Closing an energy window from both sides: 5 electrons in 9 orbitals of MgSe⁺ at 5.90 Å

MgSe⁺, with its nuclei 5.90 Å apart along z. We keep 5 electrons in 9 localized ROHF/def2-SVP orbitals of the doublet, and freeze the other 40. Filled in the mean field: 1 = s(Se), 2 = σ(Mg–Se). Half filled: 3 = py(Se). Empty: 4 = σ*(Mg–Se), 5 = pz(Mg), 6 = px(Mg), 7 = outer sd(Se), 8 = outer dyz(Se), 9 = outer hybrid(Se). Outer orbitals lie beyond the valence shells.

H = Σ h_pq E_pq + ½ Σ (pq|rs)(E_pq E_rs − δ_qr E_ps), where E_pq = a_p†a_q + b_p†b_q, and a and b annihilate up and down electrons. Our bounds are for this finite model, defined by these rounded integrals, with h_pq = h_qp, (pq|rs) = (qp|rs) = (rs|pq) and all others zero. Repulsion integrals under 15 were replaced by their mean field. All energies are in millihartree.
h11 = −2268, h22 = −1160, h33 = −1760, h44 = −1480, h55 = −751, h66 = −731, h77 = −1096, h88 = −1107, h99 = −1055, h12 = −8, h17 = 88, h19 = 137, h24 = 387, h29 = −60, h38 = −3, h45 = 19, h47 = 1, h49 = 76, h57 = −5, h59 = 3, h79 = 39
(11|11) = 489, (11|22) = 195, (11|33) = 443, (11|44) = 329, (11|55) = 92, (11|66) = 87, (11|77) = 411, (11|88) = 452, (11|99) = 394, (22|22) = 216, (22|33) = 180, (22|44) = 206, (22|55) = 207, (22|66) = 205, (22|77) = 177, (22|88) = 192, (22|99) = 170, (33|33) = 443, (33|44) = 295, (33|55) = 91, (33|66) = 87, (33|77) = 396, (33|88) = 430, (33|99) = 371, (44|44) = 274, (44|55) = 145, (44|66) = 142, (44|77) = 287, (44|88) = 321, (44|99) = 281, (55|55) = 258, (55|66) = 227, (55|77) = 92, (55|88) = 93, (55|99) = 85, (66|66) = 256, (66|77) = 87, (66|88) = 88, (66|99) = 82, (77|77) = 379, (77|88) = 392, (77|99) = 349, (88|88) = 460, (88|99) = 379, (99|99) = 373
(12|12) = 28, (13|13) = 98, (14|14) = 65, (17|17) = 42, (18|18) = 44, (19|19) = 41, (24|24) = 111, (25|25) = 40, (26|26) = 38, (28|28) = 21, (34|34) = 17, (37|37) = 61, (38|38) = 73, (39|39) = 42, (45|45) = 16, (46|46) = 18, (47|47) = 25, (48|48) = 50, (49|49) = 29, (56|56) = 15, (79|79) = 22
(11|17) = −52, (11|19) = −57, (11|24) = −155, (11|29) = 22, (11|49) = −36, (11|79) = −47, (22|19) = −18, (22|24) = 16, (22|79) = −15, (33|17) = −69, (33|19) = −21, (33|24) = −134, (33|29) = 16, (33|49) = −26, (33|79) = −51, (44|19) = −42, (44|24) = −77, (44|49) = −20, (44|79) = −29, (55|24) = 75, (66|24) = 78, (77|17) = −46, (77|19) = −28, (77|24) = −128, (77|49) = −22, (77|79) = −40, (88|17) = −48, (88|19) = −44, (88|24) = −150, (88|29) = 19, (88|49) = −31, (88|79) = −46, (99|12) = −25, (99|14) = 38, (99|17) = −33, (99|19) = −43, (99|24) = −128, (99|29) = 25, (99|38) = −36, (99|47) = 16, (99|49) = −41, (99|79) = −30
(12|14) = −42, (12|38) = 39, (12|47) = −18, (12|49) = 19, (13|28) = 39, (13|37) = −66, (13|39) = 45, (13|48) = −60, (14|19) = −15, (14|27) = −19, (14|29) = 18, (14|38) = −60, (14|47) = 28, (14|49) = −29, (17|79) = 16, (18|23) = 18, (18|34) = −27, (19|24) = 26, (19|49) = 22, (24|79) = 16, (25|45) = 25, (26|46) = 26, (27|47) = −17, (28|37) = −20, (28|39) = 15, (28|48) = −33, (29|49) = −19, (37|39) = −32, (37|48) = 32, (38|47) = −18, (38|49) = 19, (39|48) = −23

We want a narrow window on the energy E of the lowest doublet. Is the lower bound or the trial state more at fault? The variational 2-RDM (two-electron reduced density matrix) lower bound, or bootstrap, is a semidefinite program. Its unknowns are the one- and two-body moments (expectation values), and it minimizes ⟨H⟩ under conditions that the true state meets. The moments that it finds, the minimizer, need not be those of any state. They can be taken real, and averaged over spin rotations and the changes of orbitals' signs that leave H unchanged. For an open shell, averaging over rotations makes the program smaller but the bound weaker. We start with the sum rules ⟨N⟩ = 5, ⟨E_pq N⟩ = 5⟨E_pq⟩ and ⟨S²⟩ = ¾, and with ⟨O†O⟩ ≥ 0 for every O that removes two electrons (the P condition), adds two (Q) or moves one (G). At each step we try further conditions, going on to larger ones, up to a limit, if none gains much. We shortlist them by their results, and from that list keep the cheapest that gains at least two thirds as much as the best. We then try some larger trial states, and take the smallest that would gain more than that condition did. As if full CI were out of reach, we allow at most 1606 coefficients.

For orbital 1, say, n1 = E11, m1 = 2 − n1, q1 = n1 − 1, S1 is its spin, and z1, s1 and d1 project on zero, single and double occupation. A configuration lists the number of electrons in each orbital. The upper bound comes from a cheap configuration-interaction (CI) trial state, here CI in the configurations 221000000, 201200000, 121000100, 201020000, 120100010, 201002000, 021200000 and 121000001, at −6125.042. Its main configurations, with their weights rounded down, are 221000000 72.4%, 201200000 26.1%, 201020000 0.37%, 201002000 0.27%, 121000100 0.27%, 120100010 0.23%. We start from the minimizer's likeliest configuration, and add others, now and later, in order of their gains in perturbation theory. Numbers are computed in floating point unless they are called proved. Proved bounds are rounded outwards. Unproved energies and gains can be off by 1 in their last digit, as we round them so that they add up. Working uses the printed numbers, an expectation value given without working uses the unrounded moments, and a 0 may be a small number rounded.

Step 1. P, Q and G give −6193.170, which leaves a gap of 68.128. We show a few of the moments, rounded, in units of 10⁻⁴. We mostly pick ones that differ a lot from the trial state's, or that a test below depends on.
moment | meaning | trial state | minimizer
q2 | excess electrons in σ(Mg–Se) | 4644 | 357
q4 | excess electrons in σ*(Mg–Se) | −4723 | −643
s4 | σ*(Mg–Se) singly occupied | 24 | 2840
z1 | s(Se) empty | 14 | 136
S1·S3 | spin correlation of s(Se) and py(Se) | −18 | −88
S3·S4 | spin correlation of py(Se) and σ*(Mg–Se) | 0 | 1699
E42 | an electron from σ(Mg–Se) to σ*(Mg–Se) | 0 | 373
Against the trial state, the minimizer changes the terms of H that move no electrons by +51.88. Among the others, it saves most on moving an electron from σ(Mg–Se) to σ*(Mg–Se) (−74.01).

Erdahl's T1 condition is ⟨O†O + OO†⟩ ≥ 0 for any sum O of products of three annihilators. The three-body terms cancel. T2 is like T1, but for products of a creator followed by two annihilators. The negative eigenvalues of the whole T1 matrix, over spin orbitals, add up to −7112 in those units, with most weight on products of the orbitals 234 (36%), 244 (10%), 233 (10%) and 334 (9%). Those of T2 add up to −25110, led by 4†34 (11%), 3†24 (10%), 2†23 (6%) and 2†34 (6%).

To find the numbered tests, we scan thousands of simple inequalities at the minimizer, and pick a few that it breaks, favouring short ones with a large estimated gain.

(1) An odd number of electrons in py(Se) leaves a net spin. With Y = q3 and T = 2 S1 + S3 + 2 S7, Y + 2Tz is odd, so its square is at least 1, and averaging over rotations gives 3Y² + 4T² ≥ 3.
⟨Y²⟩ = ⟨1 − s3⟩ = 10000 − 9121 = 879
⟨T²⟩ = ⟨3 s1 + ¾ s3 + 3 s7 + 4 S1·S3 + 8 S1·S7 + 4 S3·S7⟩ = 3(16) + ¾(9121) + 3(45) + 4(−88) + 8(−1) + 4(−63) ≈ 6412
⟨3Y² + 4T² − 3⟩ = 3(879) + 4(6412) − 30000 = −1715, which is impossible. The trial state gives 776.

(2) The spin of py(Se) can couple to σ*(Mg–Se) only while that holds one electron, and S3·S4 is −¾ in a singlet and ¼ in a triplet. So S3·S4 ≤ ¼ s4.
⟨¼ s4 − S3·S4⟩ = ¼(2840) − 1699 = −989, which is impossible. The trial state gives 5.9.

T2′ extends T2 by letting each of its two squares add its own single annihilators, on any of the same orbitals, to O. Three sets in braces give the orbitals for each of O's three factors. Doublet or quartet limits O to that spin. We can ask that a few orbitals have a positive reduced density matrix, with only the electron numbers and spins that the other orbitals can complete. Its higher moments are new unknowns, shared with any other condition on those orbitals. Three-positivity is ⟨O†O⟩ ≥ 0 for every O with terms of degree one and three, with the three-body moments as new unknowns.
A condition's cost is its number of Lagrange multipliers: one for an equation or inequality, and r(r + 1)/2 for each spin block with r rows, which makes 10044 for P, Q and G. Its least eigenvalue is that of its matrix at the current minimizer, in the moments' units, with a row for each distinct product of operators. Its gain is the rise in the bound when we add it and solve again. A density matrix has a row for each allowed state. Higher moments are chosen to make the least eigenvalue as large as possible, even where kept conditions share them.
To search for good orbitals for a type of condition, we estimate the gains of many choices, solve with up to three of the most promising, and list the best. Other candidates may just take the orbitals of a numbered test. In all we solve with 9 conditions, and list 7.
condition | cost | least eigenvalue | gain
density matrix of {3,4} | 15 | −495 | 2.409
T1 on {2,4}{3,4}{3,4} | 22 | −1298 | 4.191
density matrix of {1,3,7} | 104 | −4.8 | 2.190
T2′ on {2,3,4}†{3}{3,4} | 126 | −1707 | 2.361
(1) for every choice of orbitals | 252 | – | 1.121
doublet T1 on {2,4}{2,3,4,5}{3,4,5,6} | 465 | −1336 | 5.793
three-positivity on {2,3,4} | 1094 | −925 | 4.851
We keep T1 on {2,4}{3,4}{3,4}, and the gap falls to 63.937.

We can also lower the upper bound. The trial state has 11 coefficients, one for each spin-adapted configuration, and we try some with more.
trial state | coefficients | fall in energy
the same CI with 211100000 and 101200100 added | 15 | 25.576
CI with at most one singly occupied orbital | 252 | −5.507
CISDT (up to three electrons moved from 221000000) | 980 | 44.013
CI with at most three singly occupied orbitals | 1260 | 40.342
We move to the same CI with 211100000 and 101200100 added, at −6150.618, and the gap falls to 38.361.

Step 2. The unit is now 10⁻³.
moment | meaning | trial state | minimizer
s3 | py(Se) singly occupied | 999 | 919
s4 | σ*(Mg–Se) singly occupied | 149 | 278
z1 | s(Se) empty | 0 | 14
S1·S3 | spin correlation of s(Se) and py(Se) | −1 | −9
E42 | an electron from σ(Mg–Se) to σ*(Mg–Se) | −37 | 41

The negative eigenvalues of T1 add up to −207, led by 138 (9%), 225 (8%), 137 (7%) and 245 (7%). Those of T2 add up to −944, led by 1†13 (4%), 1†14 (3%), 1†18 (3%) and 1†12 (3%).

(3) W = 2 S1·S3 + S1·S4 vanishes unless s(Se) has an unpaired electron. If only orbital 3 has one too, W ≥ −3/2, and if only 4 has, W ≥ −¾. If both have, W is ¾ in the quartet and −¾ ± ½√3 in the doublets. So, rounding down, W ≥ −(13/8) s1.
⟨(13/8) s1 + 2 S1·S3 + S1·S4⟩ = (13/8)(1) + 2(−9) + (−6) ≈ −22.4, which is impossible. The trial state gives 5.5. Mixing in 22.4/27.9 ≈ 80% of the trial state would repair it, so alone it can close at most that much of the gap.

(4) While s(Se) holds one electron, the other orbitals have spin 0 or 1, to make ½ in all. Then S1·S = ½(S² + S1² − (S − S1)²) is ¾ or −¼. So S1·S ≥ −¼ s1.
⟨S1·S⟩ = ⟨¾ s1 + S1·S2 + S1·S3 + S1·S4 + S1·S5 + S1·S6 + S1·S7 + S1·S8 + S1·S9⟩ = ¾(1) + (−2) + (−9) + (−6) + 0 + 0 + 0 + 0 + 0 = −16.25
⟨¼ s1 + S1·S⟩ = ¼(1) + (−16.25) = −16, which is impossible. The trial state gives 4.4. So alone it can close at most 16/20.4 ≈ 78% of the gap.

We solve with 21 conditions, and list 9. From a long list like this one we also drop some at random, but never the best of all.
condition | cost | least eigenvalue | gain
(4) alone | 1 | – | 1.091
(3) alone | 1 | – | 0.918
(4) for every choice of orbitals | 9 | – | 1.675
doublet T1 on {2,4}{2,3,4,5}{3,4,5,6} | 465 | −17 | 1.602
(3) for every choice of orbitals | 504 | – | 1.626
density matrix of {1,3,7,8} | 847 | −0.19 | 3.422
three-positivity on {1,3,7} | 1094 | −6.6 | 2.444
T1 on {1,4,7}{2,3,7,8,9}{1,2,3,4,8,9} | 4591 | −4.8 | 2.715
T2 on {1,7,8}†{1,3,7,9}{2,3,4,8} | 5406 | −8.3 | 4.268
We keep the density matrix of {1,3,7,8}, and the gap falls to 34.939.

trial state | coefficients | fall in energy
the same CI with 111100100, 111100001, 110200010 and 112000010 added | 29 | 10.314
the same CI with 111100100, 111100001, 110200010, 112000010, 201110000, 210000110, 102100010 and 101200001 added | 37 | 14.067
multireference CISD (up to two electrons moved from 221000000 or 201200000) | 475 | 19.071
CI with at most three singly occupied orbitals | 1260 | 14.766
We move to the same CI with 111100100, 111100001, 110200010 and 112000010 added, at −6160.932, and the gap falls to 24.625.

Step 3. The unit is now 10⁻⁴.
moment | meaning | trial state | minimizer
q3 | excess electrons in py(Se) | −16 | −488
s3 | py(Se) singly occupied | 9949 | 9427
z1 | s(Se) empty | 0 | 123
m1n8 | holes in s(Se) times electrons in outer dyz(Se) | 51 | 244
E42 | an electron from σ(Mg–Se) to σ*(Mg–Se) | −299 | 384
Against the trial state, the minimizer changes the terms of H that move no electrons by +20.52. Among the others, it saves most on moving an electron from σ(Mg–Se) to σ*(Mg–Se) (−7.22), then two electrons from s(Se) and σ*(Mg–Se) to py(Se) and outer dyz(Se) (−5.39), then two electrons from py(Se) and σ*(Mg–Se) to outer sd(Se) and outer dyz(Se) (−4.65).

The negative eigenvalues of T1 add up to −1636, led by 225 (11%), 245 (8%), 128 (6%) and 118 (5%). Those of T2 add up to −7152, led by 1†14 (4%), 1†12 (4%), 1†13 (3%) and 1†18 (2%).

(5) The spin of s(Se) can't pair fully with σ(Mg–Se) and σ*(Mg–Se) at once. They have spin j ≤ 1, and its product with a spin ½ is at least −(j + 1)/2. So S1·(S2 + S4) ≥ −s1.
⟨s1 + S1·S2 + S1·S4⟩ = 51 + (−63) + (−66) = −78, which is impossible. The trial state gives 77. So alone it can close at most 78/155 ≈ 50% of the gap.

(6) An odd number of electrons in s(Se), pz(Mg), px(Mg) and outer dyz(Se) leaves a net spin. With Y = m1 + n5 + n6 − n8 − 1 and T = S1 + S5 + S6 + S8, Y + 2Tz is odd, so 3Y² + 4T² ≥ 3.
⟨Y²⟩ = ⟨1 − m1 − n5 − n6 + 3 n8 + 2 z1 + 2 d5 + 2 d6 + 2 d8 + 2 m1n5 + 2 m1n6 − 2 m1n8 + 2 n5n6 − 2 n5n8 − 2 n6n8⟩ = 10000 − 297 − 427 − 152 + 3(127) + 2(123) + 2(44) + 2(28) + 2(28) + 2(16) + 2(6) − 2(244) + 2(0) − 2(14) − 2(70) = 9339
⟨T²⟩ = ⟨¾ s1 + ¾ s5 + ¾ s6 + ¾ s8 + 2 S1·S5 + 2 S1·S6 + 2 S1·S8 + 2 S5·S6 + 2 S5·S8 + 2 S6·S8⟩ = ¾(51) + ¾(339) + ¾(96) + ¾(70) + 2(−4) + 2(−2) + 2(0) + 2(0) + 2(−10) + 2(−31) = 323
⟨3Y² + 4T² − 3⟩ = 3(9339) + 4(323) − 30000 = −691, which is impossible. The trial state gives 410. So alone it can close at most 691/1101 ≈ 63% of the gap.

Braces limit O to some orbitals.
We solve with 13 conditions, and list 9.
condition | cost | least eigenvalue | gain
(6) alone | 1 | – | 0.026
(5) alone | 1 | – | 0.055
(5) for every choice of orbitals | 252 | – | 0.270
density matrix of {1,5,6,8} | 847 | −0.51 | 0.031
quartet T2 on {1,2,3,4,8,9} | 4095 | −48 | 1.855
T2 on {1,7,8}†{1,3,7,9}{2,3,4,8} | 5406 | −55 | 1.749
three-positivity on {1,3,4,8} | 5732 | −46 | 1.957
doublet T1 on {1,2,4,7,9}{1,2,4,7,9}{1,2,3,4,5,7,8} | 6670 | −155 | 2.530
T1 on {1,2,3,4}{1,2,3,4,7}{1,2,3,4,5,8,9} | 6706 | −152 | 1.834
We keep quartet T2 on {1,2,3,4,8,9}, and the gap falls to 22.770.

trial state | coefficients | fall in energy
CI with a fixed number of electrons in each group of orbitals (2 in {1,8}, 2 in {2,4}, 1 in {3,6}, 0 in {5}, 0 in {7}, 0 in {9}) | 34 | −15.678
the same CI with 102100010, 201110000, 101200001, 210000110, 201100001, 021000020, 200100110 and 021000200 added | 43 | 5.736
multireference CISD (up to two electrons moved from 221000000 or 201200000) | 475 | 8.757
CI with at most three singly occupied orbitals | 1260 | 4.452
We move to the same CI with 102100010, 201110000, 101200001, 210000110, 201100001, 021000020, 200100110 and 021000200 added, at −6166.668, and the gap falls to 17.034.

Step 4.
moment | meaning | trial state | minimizer
q3 | excess electrons in py(Se) | −11 | −478
s3 | py(Se) singly occupied | 9931 | 9462
S3·S5 | spin correlation of py(Se) and pz(Mg) | −3 | −197
S4·S5 | spin correlation of σ*(Mg–Se) and pz(Mg) | −40 | −199
E42 | an electron from σ(Mg–Se) to σ*(Mg–Se) | −191 | 349

The negative eigenvalues of T1 add up to −1288, led by 225 (13%), 245 (11%), 226 (5%) and 133 (5%). Those of T2 add up to −5103, led by 6†18 (3%), 8†18 (3%), 8†36 (2%) and 1†13 (2%).

(7) While pz(Mg) holds one electron, the other orbitals have spin 0 or 1, to make ½ in all. Then S5·S = ½(S² + S5² − (S − S5)²) is ¾ or −¼. So S5·S ≥ −¼ s5.
⟨S5·S⟩ = ⟨¾ s5 + S1·S5 + S2·S5 + S3·S5 + S4·S5 + S5·S6 + S5·S7 + S5·S8 + S5·S9⟩ = ¾(336) + (−2) + (−71) + (−197) + (−199) + 0 + (−5) + (−25) + (−16) = −263
⟨¼ s5 + S5·S⟩ = ¼(336) + (−263) = −179, which is impossible. The trial state gives 10.5.

We solve with 8 conditions, and list 6.
condition | cost | least eigenvalue | gain
(7) for every choice of orbitals | 9 | – | 0.161
T1 on {2,4}{2,3,4,5}{3,4,5,6,7,8,9} | 2511 | −173 | 1.606
three-positivity on {1,2,3,4} | 5732 | −37 | 0.986
quartet T2 on {1,2,7,8}†{2,4,5,6,7,8,9}{3,4,5,6,7,8,9} | 6328 | −29 | 0.742
doublet T1 on {1,2,4,7,9}{1,2,4,7,9}{1,2,3,4,5,7,8} | 6670 | −153 | 1.579
doublet T1 on {1,2,3,4}{1,2,4,8,9}{2,3,4,5,7,8,9} | 8515 | −154 | 2.125
We keep T1 on {2,4}{2,3,4,5}{3,4,5,6,7,8,9}, and the gap falls to 15.428.

trial state | coefficients | fall in energy
the same CI with 001200020, 001200200, 021000002, 001200002, 210000011, 200100011, 011100020 and 101100002 added | 55 | 2.644
CISD (up to two electrons moved from 221000000) | 288 | −6.289
multireference CISD (up to two electrons moved from 221000000 or 201200000) | 475 | 3.021
multireference CISD (up to two electrons moved from 221000000, 201200000 or 211100000) | 605 | 3.658
We move to the same CI with 001200020, 001200200, 021000002, 001200002, 210000011, 200100011, 011100020 and 101100002 added, at −6169.312, and the gap falls to 12.784.

Step 5.
moment | meaning | trial state | minimizer
q3 | excess electrons in py(Se) | −14 | −204
m1n8 | holes in s(Se) times electrons in outer dyz(Se) | 81 | 205
n5n8 | electrons in pz(Mg) times electrons in outer dyz(Se) | 0 | 44
S3·S5 | spin correlation of py(Se) and pz(Mg) | −3 | −103
E83E74 | electrons from py(Se) to outer dyz(Se) and from σ*(Mg–Se) to outer sd(Se) | 198 | 472
Against the trial state, the minimizer changes the terms of H that move no electrons by +10.11. Among the others, it saves most on moving two electrons from py(Se) and σ*(Mg–Se) to outer sd(Se) and outer dyz(Se) (−2.59), then two electrons from s(Se) and py(Se) to σ*(Mg–Se) and outer dyz(Se) (−2.53), then an electron from s(Se) to outer sd(Se) (−2.39).

The negative eigenvalues of T1 add up to −541, led by 118 (9%), 133 (9%), 148 (6%) and 147 (6%). Those of T2 add up to −4151, led by 1†13 (3%), 8†18 (3%), 8†38 (2%) and 8†33 (2%).

(8) An odd number of electrons in s(Se), pz(Mg), px(Mg) and outer dyz(Se) leaves a net spin. With Y = m1 + n5 + n6 − n8 − 1 and T = S1 − S5 − S6 − S8, Y + 2Tz is odd, so 3Y² + 4T² ≥ 3.
⟨Y²⟩ = ⟨1 − m1 − n5 − n6 + 3 n8 + 2 z1 + 2 d5 + 2 d6 + 2 d8 + 2 m1n5 + 2 m1n6 − 2 m1n8 + 2 n5n6 − 2 n5n8 − 2 n6n8⟩ = 10000 − 271 − 201 − 129 + 3(121) + 2(91) + 2(14) + 2(12) + 2(17) + 2(19) + 2(6) − 2(205) + 2(0) − 2(44) − 2(42) = 9498
⟨T²⟩ = ⟨¾ s1 + ¾ s5 + ¾ s6 + ¾ s8 − 2 S1·S5 − 2 S1·S6 − 2 S1·S8 + 2 S5·S6 + 2 S5·S8 + 2 S6·S8⟩ = ¾(88) + ¾(173) + ¾(105) + ¾(88) − 2(−2) − 2(−2) − 2(9) + 2(0) + 2(−33) + 2(−31) = 202.5
⟨3Y² + 4T² − 3⟩ = 3(9498) + 4(202.5) − 30000 = −696, which is impossible. The trial state gives 375.

We solve with 8 conditions, and list 6.
condition | cost | least eigenvalue | gain
density matrix of {1,5,6,8} | 847 | −0.34 | 0.060
quartet T2 on {2,7,8}†{2,3,4,7}{1,3,4,5,7,8,9} | 2211 | −17 | 0.636
doublet T1 on {1,3,8}{2,3,4,9}{1,2,4,7,8,9} | 3486 | −58 | 1.276
three-positivity on {1,2,3,7} | 5732 | −18 | 0.409
doublet T1 on {1,2,3,4}{1,2,4,8,9}{2,3,4,5,7,8,9} | 8515 | −70 | 1.712
T2′ on {1,7,8,9}†{1,3,4,7}{1,2,3,4,7,8} | 11749 | −46 | 1.864
We keep doublet T1 on {1,3,8}{2,3,4,9}{1,2,4,7,8,9}, and the gap falls to 11.508.

trial state | coefficients | fall in energy
the same CI with 011100200 and 011100002 added | 59 | 0.355
the same CI with 011100200, 011100002, 021100001, 111200000, 111000002, 211010000, 101110100 and 011200001 added | 74 | 0.791
multireference CISD (up to two electrons moved from 221000000 or 201200000) | 475 | 0.377
multireference CISD (up to two electrons moved from 221000000, 201200000 or 211100000) | 605 | 1.014
The condition gained more, so the trial state stays.

We stop here, at our limit of five steps.

These five additions cost 10961. Leaving out each addition in turn would lose 0.000, 1.581, 1.088, 1.781 and 1.276. So T1 on {2,4}{3,4}{3,4} could now be dropped. For comparison, with the last trial state, P, Q and G would leave 12.949 with all of T1 at a cost of 32490, or 2.619 with all of T2′ at a cost of 332028.

For the member of the multiplet with Sz = S, which S₊ annihilates, instead of the average over rotations, P, Q and G alone would cost 29151 and leave an energy gap of 11.336.

For the conditions that we kept, the Lagrange multipliers write H as a constant plus terms with nonnegative expectation values (a sum-of-squares certificate, too long to print). Rounding them and the trial state, checking in exact arithmetic and rounding the result outwards proves −6180.820 ≤ E ≤ −6169.312.
Evaluating the certificate in the trial state shows where the remaining gap is, rounded so as to add up: 2.033 in P, 0.262 in Q, 3.843 in G, 1.997 in the density matrix of {1,3,7,8}, 1.907 in quartet T2 on {1,2,3,4,8,9}, 0.165 in T1 on {2,4}{2,3,4,5}{3,4,5,6,7,8,9} and 1.301 in doublet T1 on {1,3,8}{2,3,4,9}{1,2,4,7,8,9}. The other condition has under 0.001. Full CI, which is affordable here, gives −6170.445, so 1.133 of the gap is the trial state's own error.